Sharing the kinetic energy among the terms of the potential 0.25r² + 4r³ + r⁶ in four dimensions

In the continuum in four dimensions, H = −∇² + V(r) (ħ = 1, mass ½), with V(r) = 0.25r² + 4r³ + r⁶. Bound the lowest level E for ℓ = 0, ℓ = 2 and ℓ = 4 by splitting H into three one-term problems. Errors, in brackets, are relative to the kinetic energy.

Bounds are rounded outwards (lower ones down, upper ones up), and the scaled levels ε are rounded down. Errors come from the printed numbers.

Give each term a share x of T = −∇². The lowest level of a sum is at least the sum of the lowest levels, which by scaling are 0.5√x ε for 0.25r², 4^(2/5) x^(3/5) ε for 4r³ and x^(3/4) ε for r⁶. Each ε is the level for coefficients of unit size. It depends on λ, where the centrifugal term is (λ² − ¼)/r². For r², ε = 2 + 2λ. Validated node counts bound ε from below in the other cases. The best shares make ⟨T⟩ equal in the pieces' own ground states. Next, λ²/r² can have its own shares y, so that a piece's kinetic part is proportional to x(−d²/dr² − 1/(4r²)) + yλ²/r², and its own λ is λ√(y/x). The best y make the pieces agree on ⟨1/r²⟩ too. Moments are uncertified, as is a piece's slack, which is its energy in the true state minus its lowest level. Errors are measured from the middle of the true level's interval.

For ℓ = 0, λ = 1, and the true level has 9.50065 < E < 9.50066, ⟨T⟩ ≈ 6.11 and ⟨1/r²⟩ ≈ 2.83. With ε = 4, 4.78991 and 6.29849, equal shares give 1.155 + 4.314 + 2.763, or E ≥ 8.23 (21%), and ⟨T⟩ ≈ 1.73, 7.77 and 6.22. Shares 0.0269, 0.6111 and 0.362 give 0.3280 + 6.2061 + 2.9395, or E ≥ 9.473 (0.45%), with ⟨T⟩ ≈ 6.10, 6.09 and 6.09, and ⟨1/r²⟩ ≈ 3.05, 2.91 and 2.66. With both kinds of share:
term | x | y | own λ | ε | level | ⟨1/r²⟩ | share of slack
0.25r² | 0.023 | 0.0312 | 1.1647 | 4.32939 | 0.3283 | 2.83 | 7%
4r³ | 0.577 | 0.6448 | 1.0571 | 4.94711 | 6.1927 | 2.83 | 39%
r⁶ | 0.4 | 0.324 | 0.90000 | 5.88929 | 2.9622 | 2.83 | 54%
This sums to E ≥ 9.483 (0.29%), so y removes 36% of the error. The radial function exp(−½(r/b)²) has ⟨H⟩ ≈ 2/b² + 0.5b² + 13.2934b³ + 24b⁶. At b = 0.567 that is 6.221 + 0.161 + 2.423 + 0.797, so E ≤ 9.61 (1.8%). The radial function exp(−½(r/b)^2.4) has ⟨H⟩ ≈ 2.75087/b² + 0.368138b² + 8.21732b³ + 8.22607b⁶. At b = 0.67 that is 6.12802 + 0.16526 + 2.47147 + 0.74412, so E ≤ 9.5089 (0.13%).

For ℓ = 2, λ = 3, and the true level has 22.15058 < E < 22.15059, ⟨T⟩ ≈ 14.6 and ⟨1/r²⟩ ≈ 1.16. With ε = 8, 10.6924 and 16.0508, equal shares give 2.31 + 9.63 + 7.04, or E ≥ 18.9 (22%), and ⟨T⟩ ≈ 3.46, 17.3 and 15.8. Shares 0.0188, 0.5152 and 0.466 give 0.5485 + 12.5050 + 9.0529, or E ≥ 22.106 (0.31%), with ⟨T⟩ ≈ 14.6, 14.6 and 14.6, and ⟨1/r²⟩ ≈ 1.22, 1.18 and 1.12. With both kinds of share:
term | x | y | own λ | ε | level | ⟨1/r²⟩
0.25r² | 0.014 | 0.0208 | 3.6567 | 9.31339 | 0.5510 | 1.16
4r³ | 0.45 | 0.5392 | 3.2839 | 11.5857 | 12.4932 | 1.16
r⁶ | 0.536 | 0.44 | 2.7181 | 14.5108 | 9.0900 | 1.16
This sums to E ≥ 22.134 (0.11%), so y removes 63% of the error. The radial function r² exp(−½(r/b)^2.5) has ⟨H⟩ ≈ 6.53378/b² + 0.618821b² + 16.72648b³ + 25.3939b⁶. At b = 0.669 that is 14.59864 + 0.27696 + 5.00821 + 2.27660, so E ≤ 22.1605 (0.068%).

For ℓ = 4, λ = 5, and the true level has 37.0633 < E < 37.0634, ⟨T⟩ ≈ 24.8 and ⟨1/r²⟩ ≈ 0.795. With ε = 12, 17.2122 and 28.3157, equal shares give 3.46 + 15.50 + 12.42, or E ≥ 31.3 (23%), and ⟨T⟩ ≈ 5.20, 27.9 and 27.9. Shares 0.0146, 0.448 and 0.5374 give 0.7250 + 18.5109 + 17.7726, or E ≥ 37.008 (0.22%), with ⟨T⟩ ≈ 24.8, 24.8 and 24.8, and ⟨1/r²⟩ ≈ 0.828, 0.812 and 0.780. With both kinds of share:
term | x | y | own λ | ε | level | ⟨1/r²⟩
0.25r² | 0.01 | 0.0158 | 6.2849 | 14.5698 | 0.7285 | 0.796
4r³ | 0.37 | 0.466 | 5.6113 | 19.2989 | 18.5045 | 0.796
r⁶ | 0.62 | 0.5182 | 4.5711 | 25.4992 | 17.8164 | 0.796
This sums to E ≥ 37.049 (0.058%), so y removes 74% of the error. The radial function r⁴ exp(−½(r/b)^2.5) has ⟨H⟩ ≈ 10.51135/b² + 0.862686b² + 26.9091b³ + 58.8814b⁶. At b = 0.65 that is 24.8789 + 0.3645 + 7.3899 + 4.4408, so E ≤ 37.075 (0.047%).